A sum of squares for a p-wave superconductor on a square

The c are fermion operators, and n = c†c. The number of particles is free. Enclose the lowest eigenvalue E₀ of
  (a) H = 2n₁ + 2n₂ + 2n₃ + 2n₄ + (c₂c₁ + c₄c₁ + c₃c₂ + c₄c₃ − c†₁c₂ − c†₁c₄ − c†₂c₃ − c†₃c₄ + h.c.)
  (b) H = (c₂c₁ + c₄c₁ + c₃c₂ + c₄c₃ − 2c†₁c₂ − 2c†₁c₄ − 2c†₂c₃ − 2c†₃c₄ + h.c.)

Bounds are rounded outwards (lower ones down, upper ones up). Unless stated otherwise, percentages come from the rounded numbers as printed.

(a) The aim is to write the energy as a constant plus squares A†A, whose means cannot be negative. H is unchanged by complex conjugation. Average the ground state over the group that this generates, and write ≃ between operators that then have equal means. Then H ≃ 2n₁ + 2n₂ + 2n₃ + 2n₄ + 2c₂c₁ + 2c₄c₁ + 2c₃c₂ + 2c₄c₃ − 2c†₁c₂ − 2c†₁c₄ − 2c†₂c₃ − 2c†₃c₄. Take
  A₁ = 8c₁ − 5c₂ + 3c₃ − 3c₄ + 2c†₁ + 2c†₂ + 2c†₄
    A₁†A₁ = 12 + 60n₁ + 21n₂ + 9n₃ + 5n₄ + (26c₂c₁ − 6c₃c₁ + 22c₄c₁ − 6c₃c₂ − 4c₄c₂ + 6c₄c₃ − 44c†₁c₂ + 24c†₁c₃ − 28c†₁c₄ − 15c†₂c₃ + 11c†₂c₄ − 9c†₃c₄ + h.c.) ≃ 12 + 60n₁ + 21n₂ + 9n₃ + 5n₄ + 52c₂c₁ − 12c₃c₁ + 44c₄c₁ − 12c₃c₂ − 8c₄c₂ + 12c₄c₃ − 88c†₁c₂ + 48c†₁c₃ − 56c†₁c₄ − 30c†₂c₃ + 22c†₂c₄ − 18c†₃c₄
  A₂ = 2c₁ + 2c₂ − 8c₄ + 2c†₁ + 2c†₂ + 3c†₃ + c†₄
    A₂†A₂ = 18 − 9n₃ + 63n₄ + (6c₃c₁ + 18c₄c₁ + 6c₃c₂ + 18c₄c₂ + 24c₄c₃ − 6c†₁c₃ − 18c†₁c₄ − 6c†₂c₃ − 18c†₂c₄ − 3c†₃c₄ + h.c.) ≃ 18 − 9n₃ + 63n₄ + 12c₃c₁ + 36c₄c₁ + 12c₃c₂ + 36c₄c₂ + 48c₄c₃ − 12c†₁c₃ − 36c†₁c₄ − 12c†₂c₃ − 36c†₂c₄ − 6c†₃c₄
  A₃ = 2c₁ + 2c₂ − 9c₃ + 3c₄ + 4c†₂ − c†₄
    A₃†A₃ = 17 + 4n₁ − 12n₂ + 81n₃ + 8n₄ + (8c₂c₁ − 2c₄c₁ + 36c₃c₂ − 14c₄c₂ + 9c₄c₃ + 4c†₁c₂ − 18c†₁c₃ + 6c†₁c₄ − 18c†₂c₃ + 10c†₂c₄ − 27c†₃c₄ + h.c.) ≃ 17 + 4n₁ − 12n₂ + 81n₃ + 8n₄ + 16c₂c₁ − 4c₄c₁ + 72c₃c₂ − 28c₄c₂ + 18c₄c₃ + 8c†₁c₂ − 36c†₁c₃ + 12c†₁c₄ − 36c†₂c₃ + 20c†₂c₄ − 54c†₃c₄
Let W = A₁†A₁ + A₂†A₂ + A₃†A₃, and compare it with the energy term by term:
operator | coefficient in W | in 40H
c†₁c₂ | −88 + 8 = −80 | −80
c†₁c₄ | −56 − 36 + 12 = −80 | −80
c†₂c₃ | −30 − 12 − 36 = −78 | −80
c†₃c₄ | −18 − 6 − 54 = −78 | −80
c₂c₁ | 52 + 16 = 68 | 80
c₄c₁ | 44 + 36 − 4 = 76 | 80
c₃c₂ | −12 + 12 + 72 = 72 | 80
c₄c₃ | 12 + 48 + 18 = 78 | 80
n₁ | 60 + 4 = 64 | 80
n₂ | 21 − 12 = 9 | 80
n₃ | 9 − 9 + 81 = 81 | 80
n₄ | 5 + 63 + 8 = 76 | 80
c†₁c₃ | 48 − 12 − 36 = 0 | 0
c†₂c₄ | 22 − 36 + 20 = 6 | 0
c₄c₂ | −8 + 36 − 28 = 0 | 0
c₃c₁ | −12 + 12 = 0 | 0
1 | 12 + 18 + 17 = 47 | 0
So 40H ≃ W − 47 + 16n₁ + 71n₂ − n₃ + 4n₄ + 12c₂c₁ + 4c₄c₁ + 8c₃c₂ + 2c₄c₃ − 2c†₂c₃ − 6c†₂c₄ − 2c†₃c₄. As ⟨W⟩ ≥ 0 and products of n's have means in [0, 1] and the other terms in [−½, ½], E₀ ≥ (−47 − 1 − 6 − 2 − 4 − 1 − 1 − 3 − 1)/40 = −1.65.

For an upper bound, take the state (unnormalized; a ket lists its sites' occupations, and its own creation operators stand in the order of those sites):
  7|0000⟩ − 2|1100⟩ − |1010⟩ − 2|1001⟩ − 2|0110⟩ − |0101⟩ − 2|0011⟩ + |1111⟩ on sites 1, 2, 3 and 4, with ⟨c†₁c₂⟩ = ⟨c†₂c₃⟩ = ⟨c†₃c₄⟩ = 1/17, ⟨c†₁c₄⟩ = −1/17, ⟨c₂c₁⟩ = ⟨c₄c₁⟩ = ⟨c₃c₂⟩ = ⟨c₄c₃⟩ = −4/17, ⟨n₁⟩ = ⟨n₂⟩ = ⟨n₃⟩ = ⟨n₄⟩ = 5/34
This gives −6·(1/17) − 2·(−1/17) = −4/17 from the hopping, 8·(−4/17) = −32/17 from the pairing and 8·(5/34) = 20/17 from the site terms. So ⟨H⟩ = −16/17 ≤ −0.9411.

Hence −1.65 ≤ E₀ ≤ −0.9411, a gap of 33% of the energy that the trial state gains by hopping and pairing (2.118). Numerically (uncertified) E₀ ≈ −0.9770, so the lower bound has 95% of the slack. Of the unrounded lower bound's slack in the ground state, in shares rounded to add up, the squares in turn hold 2%, 3%, 8%, and the leftover terms 87%.

(b) Average as before. Then H ≃ 2c₂c₁ + 2c₄c₁ + 2c₃c₂ + 2c₄c₃ − 4c†₁c₂ − 4c†₁c₄ − 4c†₂c₃ − 4c†₃c₄. Take
  A₁ = 2c₂ + 5c₃ − 6c₄ − 2c†₂ + 6c†₃ + 6c†₄
    A₁†A₁ = 76 − 11n₃ + (22c₃c₂ + 66c₄c₃ + 22c†₂c₃ − 66c†₃c₄ + h.c.) ≃ 76 − 11n₃ + 44c₃c₂ + 132c₄c₃ + 44c†₂c₃ − 132c†₃c₄
  A₂ = 6c₁ − 4c₂ − 5c₄ + 8c†₁ + 10c†₂ + 7c†₃ + 7c†₄
    A₂†A₂ = 262 − 28n₁ − 84n₂ − 49n₃ − 24n₄ + (92c₂c₁ + 42c₃c₁ + 82c₄c₁ − 28c₃c₂ + 22c₄c₂ + 35c₄c₃ − 104c†₁c₂ − 56c†₁c₃ − 86c†₁c₄ − 70c†₂c₃ − 50c†₂c₄ − 49c†₃c₄ + h.c.) ≃ 262 − 28n₁ − 84n₂ − 49n₃ − 24n₄ + 184c₂c₁ + 84c₃c₁ + 164c₄c₁ − 56c₃c₂ + 44c₄c₂ + 70c₄c₃ − 208c†₁c₂ − 112c†₁c₃ − 172c†₁c₄ − 140c†₂c₃ − 100c†₂c₄ − 98c†₃c₄
  A₃ = 6c₁ − 10c₂ + 9c₃ − 5c₄ + c†₁ − 4c†₂ − 5c†₃
    A₃†A₃ = 42 + 35n₁ + 84n₂ + 56n₃ + 25n₄ − (14c₂c₁ + 39c₃c₁ − 5c₄c₁ − 86c₃c₂ + 20c₄c₂ + 25c₄c₃ + 56c†₁c₂ − 59c†₁c₃ + 30c†₁c₄ + 110c†₂c₃ − 50c†₂c₄ + 45c†₃c₄ + h.c.) ≃ 42 + 35n₁ + 84n₂ + 56n₃ + 25n₄ − 28c₂c₁ − 78c₃c₁ + 10c₄c₁ + 172c₃c₂ − 40c₄c₂ − 50c₄c₃ − 112c†₁c₂ + 118c†₁c₃ − 60c†₁c₄ − 220c†₂c₃ + 100c†₂c₄ − 90c†₃c₄
Let W = A₁†A₁ + A₂†A₂ + A₃†A₃:
operator | in W | in 80H
c†₁c₂ | −208 − 112 = −320 | −320
c†₁c₄ | −172 − 60 = −232 | −320
c†₂c₃ | 44 − 140 − 220 = −316 | −320
c†₃c₄ | −132 − 98 − 90 = −320 | −320
c₂c₁ | 184 − 28 = 156 | 160
c₄c₁ | 164 + 10 = 174 | 160
c₃c₂ | 44 − 56 + 172 = 160 | 160
c₄c₃ | 132 + 70 − 50 = 152 | 160
n₃ | −11 − 49 + 56 = −4 | 0
n₁ | −28 + 35 = 7 | 0
c₃c₁ | 84 − 78 = 6 | 0
n₂ | −84 + 84 = 0 | 0
c†₂c₄ | −100 + 100 = 0 | 0
c₄c₂ | 44 − 40 = 4 | 0
n₄ | −24 + 25 = 1 | 0
c†₁c₃ | −112 + 118 = 6 | 0
1 | 76 + 262 + 42 = 380 | 0
So 80H ≃ W − 380 − 7n₁ + 4n₃ − n₄ + 4c₂c₁ − 6c₃c₁ − 14c₄c₁ − 4c₄c₂ + 8c₄c₃ − 6c†₁c₃ − 88c†₁c₄ − 4c†₂c₃. Thus E₀ ≥ (−380 − 7 − 1 − 2 − 3 − 7 − 2 − 4 − 3 − 44 − 2)/80 = −91/16 = −5.6875.

For an upper bound, take the state:
  4|1000⟩ + 3|0100⟩ + 3|0010⟩ + 4|0001⟩ − 4|1110⟩ − 3|1101⟩ − 3|1011⟩ − 4|0111⟩ on sites 1, 2, 3 and 4, with ⟨c†₁c₂⟩ = ⟨c†₃c₄⟩ = 6/25, ⟨c†₁c₄⟩ = 8/25, ⟨c†₂c₃⟩ = ⟨c₄c₁⟩ = 9/50, ⟨c₂c₁⟩ = ⟨c₄c₃⟩ = −6/25, ⟨c₃c₂⟩ = −8/25
This gives −8·(6/25) − 4·(8/25) − 4·(9/50) = −98/25 from the hopping and 4·(−6/25) + 2·(9/50) + 2·(−8/25) = −31/25 from the pairing. So ⟨H⟩ = −5.16.

Hence −5.6875 ≤ E₀ ≤ −5.16, a gap of 10% of the energy that the trial state gains by hopping and pairing (5.16). Numerically E₀ ≈ −5.1623, so the lower bound has over 99% of the slack. The squares hold 2%, 6%, 1%, and the leftover terms 91%.